A Delsarte–Yudin test of the axes through an eigenspace embedding of the Schläfli graph as a ground state of 1/r² on ℝP¹⁹

N = 27 undirected axes in ℝ²⁰ act as classical particles. Two at an angle θ have the distance r = sin θ. The energy E sums 1/r² over all 351 pairs, and E₀ is its minimum. The candidate is the axes through the vertices of the Schläfli graph, which is distance-regular with intersection array {16, 5; 1, 8}, projected on the eigenspace −2 of its adjacency matrix and normalized.

Bounds are rounded outwards (lower ones down, upper ones up). Unlike other decimals, differences from a bound (also as percentages) use its printed value.

A vertex has 16, 10 others at graph distances 1, 2. The eigenvalue equation for the inner products t_i at distance i reads 16t₁ = −2, 1 + 10t₁ + 5t₂ = −2t₁, so they are −1/8, 1/10. Their squares sum to 27/20 over all vertices, which confirms the dimension 27/(27/20) = 20. For axes these inner products are squared.

With t = cos²θ, a pair has f(t) = 1/(1 − t). The zonal polynomials of ℝP¹⁹ are P₁ = (20t − 1)/19, P₂ = (176t² − 44t + 1)/133, P₃ = (5824t³ − 3120t² + 360t − 5)/3059, … Decimals are calculated from unrounded values, and then rounded.
t | partners n | f | P₁ | P₂ | P₃
1/100 | 10 | 100/99 | −4/95 | 19/4375 | −0.00055776
1/64 | 16 | 64/63 | −11/304 | 13/4864 | −67/1789952
So E/N = ½ Σ n f = 3044/231. The candidate's structure factors S_k = 1 + Σ n P_k are S₁ = 0, S₂ = 288927/266000, S₃ = 0.99382, so it's a 1-design. Any configuration's S_k are sums of squares, and for h = Σ c_k P_k,
2E/N = 27c₀ − h(1) + Σ n (f − h) + Σ_(k≥1) c_k S_k.
A bound needs h ≤ f and c₁, c₂, … ≥ 0.

Interpolating f at its own 1/100, 1/100, 1/64, 1/64 gives Newton coefficients 100/99, 10000/9801, 640000/617463, 1.05295172, and h = 1.05830735 + 1.25940494 P₁ + 1.181183 P₂ + 0.553052768 P₃. It proves E₀/N ≥ 12.2611, and misses the candidate by (c₂S₂ + c₃S₃)/2 ≈ 0.916.

With S₁ = 0 the 26 partners have the mean t = 7/520, so Jensen's inequality suggests a tangent nearby. At t = 1/74, f = 74/73 and f′ = 5476/5329, so the tangent is h = 28009/26645 + (26011/26645) P₁. The slack f − h = (5476/5329)(t − 1/74)²/(1 − t) is nonnegative on [0, 1). Hence E₀/N ≥ (27c₀ − h(1))/2 = (27 × 28009/26645 − 148/73)/2, and
13.177387 ≤ E₀/N ≤ 13.177490.

These bounds differ by 0.000103, which is 0.018% of the 0.587 saved over random positions. Of the slack, 63.2% comes from t = 1/100 and 36.8% from t = 1/64. The best of 100 numerical descents has the candidate's energy, to 0.01% of the gap, so its optimality is left open here.